Casimir bounds for a Heisenberg magnet on a graph of twelve sites and 15 bonds

Site i has spin sᵢ and spin vector Sᵢ (ħ = 1). Enclose the lowest eigenvalue E₀ of
  (a) H = −S₁·S₂ + 3S₁·S₃ + S₂·S₄ + S₃·S₄ + 3S₃·S₅ + 3S₃·S₆ + S₄·S₇ − S₄·S₈ + S₅·S₉ + 3S₆·S₈ + 3S₆·S₉ − S₇·S₁₀ + S₈·S₁₀ + 3S₁₀·S₁₁ + 3S₁₁·S₁₂, with spin 1/2 on sites 1, 2, 4, 5, 7, 10, 11 and 12; 1 on sites 3, 6, 8 and 9
  (b) H = 3S₁·S₂ + 4S₁·S₃ + 3S₂·S₄ + 3S₃·S₄ + 4S₃·S₅ + 4S₃·S₆ + 5S₄·S₇ + 4S₄·S₈ + 3S₅·S₉ + 5S₆·S₈ + 4S₆·S₉ + 4S₇·S₁₀ + 3S₈·S₁₀ + 4S₁₀·S₁₁ + 5S₁₁·S₁₂, with spin 3/2 on sites 1, 3, 4, 5, 6, 8 and 12; 1/2 on sites 2, 7, 9, 10 and 11
  (c) H = S₁·S₂ + S₁·S₃ + S₂·S₄ + S₃·S₄ + S₃·S₅ + S₃·S₆ + S₄·S₇ + S₄·S₈ + S₅·S₉ + S₆·S₈ + S₆·S₉ + S₇·S₁₀ + S₈·S₁₀ + S₁₀·S₁₁ + S₁₁·S₁₂, with spin 1/2 on sites 1, 4, 5, 6, 7, 8, 10 and 12; 3/2 on sites 2, 3, 9 and 11

Bounds are rounded outwards (lower ones down, upper ones up). Percentages come from the rounded numbers as printed.

(a) Giving each term its own lowest eigenvalue, E₀ ≥ −34. Larger blocks can do better, and the addition of angular momenta solves some of them.

If the spins of two groups of sites add up to p ≥ q, the scalar product of their spin vectors is at least −q(p + 1). Allowing stars (a site with some of its neighbours), write H as the sum of the left sides in
  −S₁·S₂ ≥ −1/4
  −S₄·S₈ ≥ −1/2
  −S₇·S₁₀ ≥ −1/4
  S₁·S₃ ≥ −(1/2)·2 = −1
  S₈·S₁₀ ≥ −1
  S₃·(S₁ + S₅) ≥ −1·2 = −2
  S₃·(S₁ + S₄ + S₅ + S₆) ≥ −1·(7/2) = −7/2
  S₄·(S₂ + S₇) ≥ −1
  S₅·(S₃ + S₉) ≥ −(1/2)·3 = −3/2
  S₆·(S₈ + S₉) ≥ −1·3 = −3
  2S₆·(S₃ + S₈ + S₉) ≥ −2·1·4 = −8
  3S₁₁·(S₁₀ + S₁₂) ≥ −3·(1/2)·2 = −3
The shared terms add up: 1 + 1 + 1 = 3 for S₁·S₃, S₃·S₅; 1 + 2 = 3 for S₃·S₆, S₆·S₈, S₆·S₉. So E₀ ≥ −25. Allowing bipartite blocks (two groups with every bond between them) gains nothing.

For an upper bound, take the state with
  S₁ + S₅ + S₆ (spin 2) and S₃ + S₈ + S₉ (spin 3) coupled to spin 1 down, with scalar product −8 and ⟨S₁ᶻ⟩ = ⟨S₅ᶻ⟩ = 1/4, ⟨S₃ᶻ⟩ = ⟨S₈ᶻ⟩ = ⟨S₉ᶻ⟩ = −2/3, ⟨S₆ᶻ⟩ = 1/2
  S₁₀ + S₁₂ (spin 1) and S₁₁ coupled to spin 1/2 up, with scalar product −1 and ⟨S₁₀ᶻ⟩ = ⟨S₁₂ᶻ⟩ = 1/3, ⟨S₁₁ᶻ⟩ = −1/6
  S₂ + S₇ (spin 1) and S₄ coupled to spin 1/2 up, with scalar product −1 and ⟨S₂ᶻ⟩ = ⟨S₇ᶻ⟩ = 1/3, ⟨S₄ᶻ⟩ = −1/6
In a group of sites at its largest spin p, Sᵢ acts as sᵢ/p times the group's spin, and an inner bond gives sᵢsⱼ. The moments follow from a rule: if spins p and q are coupled to total spin S with Sᶻ = S, the first has the mean z component [S(S+1) + p(p+1) − q(q+1)]/(2S + 2). A bond between separate factors of the state gives ⟨Sᵢᶻ⟩⟨Sⱼᶻ⟩. This gives ⟨H⟩ = −(1/4)·(1/3) + 3·(−2/3) − 1/2 + (−2/3)·(−1/6) + 3·(−2/3) + 3·(−4/3) − 1/2 − (−1/6)·(−2/3) − 2/3 + 3·(−4/3) + 3·(−4/3) − (1/3)·(1/3) + (−2/3)·(1/3) + 3·(−1/2) + 3·(−1/2) = −253/12 ≤ −21.0833.

Hence −25 ≤ E₀ ≤ −21.0833, a gap of 19% of the trial energy's depth below the spectrum's mean (at 0). Numerically (uncertified) E₀ ≈ −22.3996, so the lower bound has 66% of the slack.

(b) Term by term, E₀ ≥ −257/2.

Allowing stars, write H as the sum of the left sides in
  S₄·S₇ ≥ −(1/2)·(5/2) = −5/4
  S₁₁·S₁₂ ≥ −5/4
  3S₂·(S₁ + S₄) ≥ −3·(1/2)·4 = −6
  S₃·(S₁ + S₅ + S₆) ≥ −(3/2)·(11/2) = −33/4
  3S₃·(S₁ + S₄ + S₅ + S₆) ≥ −3·(3/2)·7 = −63/2
  S₆·(S₈ + S₉) ≥ −(3/2)·3 = −9/2
  4S₇·(S₄ + S₁₀) ≥ −4·(1/2)·3 = −6
  S₈·(S₄ + S₆) ≥ −(3/2)·4 = −6
  3S₈·(S₄ + S₆ + S₁₀) ≥ −3·(3/2)·(9/2) = −81/4
  3S₉·(S₅ + S₆) ≥ −6
  4S₁₁·(S₁₀ + S₁₂) ≥ −6
Here 1 + 4 = 5 for S₄·S₇, S₁₁·S₁₂; 1 + 3 = 4 for S₁·S₃, S₃·S₅, S₃·S₆, S₆·S₉, S₄·S₈; 1 + 1 + 3 = 5 for S₆·S₈. So E₀ ≥ −97. Allowing bipartite blocks gains nothing.

For an upper bound, take the state with
  S₁₁ and S₁₂ coupled to spin 1 down, with scalar product −5/4 and ⟨S₁₁ᶻ⟩ = 1/4, ⟨S₁₂ᶻ⟩ = −5/4
  S₂ + S₃ + S₇ + S₈ (spin 4) and S₁ + S₄ + S₆ + S₁₀ (spin 5) coupled to spin 1 up, with scalar product −24 and ⟨S₁ᶻ⟩ = ⟨S₄ᶻ⟩ = ⟨S₆ᶻ⟩ = 9/10, ⟨S₂ᶻ⟩ = ⟨S₇ᶻ⟩ = −1/4, ⟨S₃ᶻ⟩ = ⟨S₈ᶻ⟩ = −3/4, ⟨S₁₀ᶻ⟩ = 3/10
  S₅ᶻ = 3/2, S₉ᶻ = −1/2
This gives ⟨H⟩ = 3·(−9/10) + 4·(−27/10) + 3·(−9/10) + 3·(−27/10) + 4·(−3/4)·(3/2) + 4·(−27/10) + 5·(−9/10) + 4·(−27/10) + 3·(3/2)·(−1/2) + 5·(−27/10) + 4·(9/10)·(−1/2) + 4·(−3/10) + 3·(−9/10) + 4·(3/10)·(1/4) + 5·(−5/4) = −823/10 = −82.3.

Hence −97 ≤ E₀ ≤ −82.3, a gap of 18% of the trial energy's depth below the spectrum's mean (at 0).

(c) Term by term, E₀ ≥ −65/4.

Allowing stars, write H as the sum of the left sides in
  S₁₁·S₁₂ ≥ −5/4
  S₁·(S₂ + S₃) ≥ −(1/2)·4 = −2
  S₄·(S₂ + S₃ + S₇ + S₈) ≥ −(1/2)·5 = −5/2
  S₅·(S₃ + S₉) ≥ −2
  S₆·(S₃ + S₈ + S₉) ≥ −(1/2)·(9/2) = −9/4
  S₁₀·(S₇ + S₈ + S₁₁) ≥ −(1/2)·(7/2) = −7/4
So E₀ ≥ −47/4 = −11.75. Allowing bipartite blocks gains nothing.

For an upper bound, take the state with
  S₁₀ + S₁₂ (spin 1) and S₇ + S₁₁ (spin 2) coupled to spin 1 down, with scalar product −3 and ⟨S₇ᶻ⟩ = −3/8, ⟨S₁₀ᶻ⟩ = ⟨S₁₂ᶻ⟩ = 1/4, ⟨S₁₁ᶻ⟩ = −9/8
  S₂ + S₃ + S₈ + S₉ (spin 5) and S₁ + S₄ + S₅ + S₆ (spin 2) coupled to spin 3 down, with scalar product −12 and ⟨S₁ᶻ⟩ = ⟨S₄ᶻ⟩ = ⟨S₅ᶻ⟩ = ⟨S₆ᶻ⟩ = 3/8, ⟨S₂ᶻ⟩ = ⟨S₃ᶻ⟩ = ⟨S₉ᶻ⟩ = −27/20, ⟨S₈ᶻ⟩ = −9/20
This gives ⟨H⟩ = −9/10 − 9/10 − 9/10 − 9/10 − 9/10 − 9/10 + (3/8)·(−3/8) − 3/10 − 9/10 − 3/10 − 9/10 − 3/8 + (−9/20)·(1/4) − 9/8 − 9/8 = −3417/320 ≤ −10.6781.

Hence −11.75 ≤ E₀ ≤ −10.6781, a gap of 10% of the trial energy's depth below the spectrum's mean (at 0).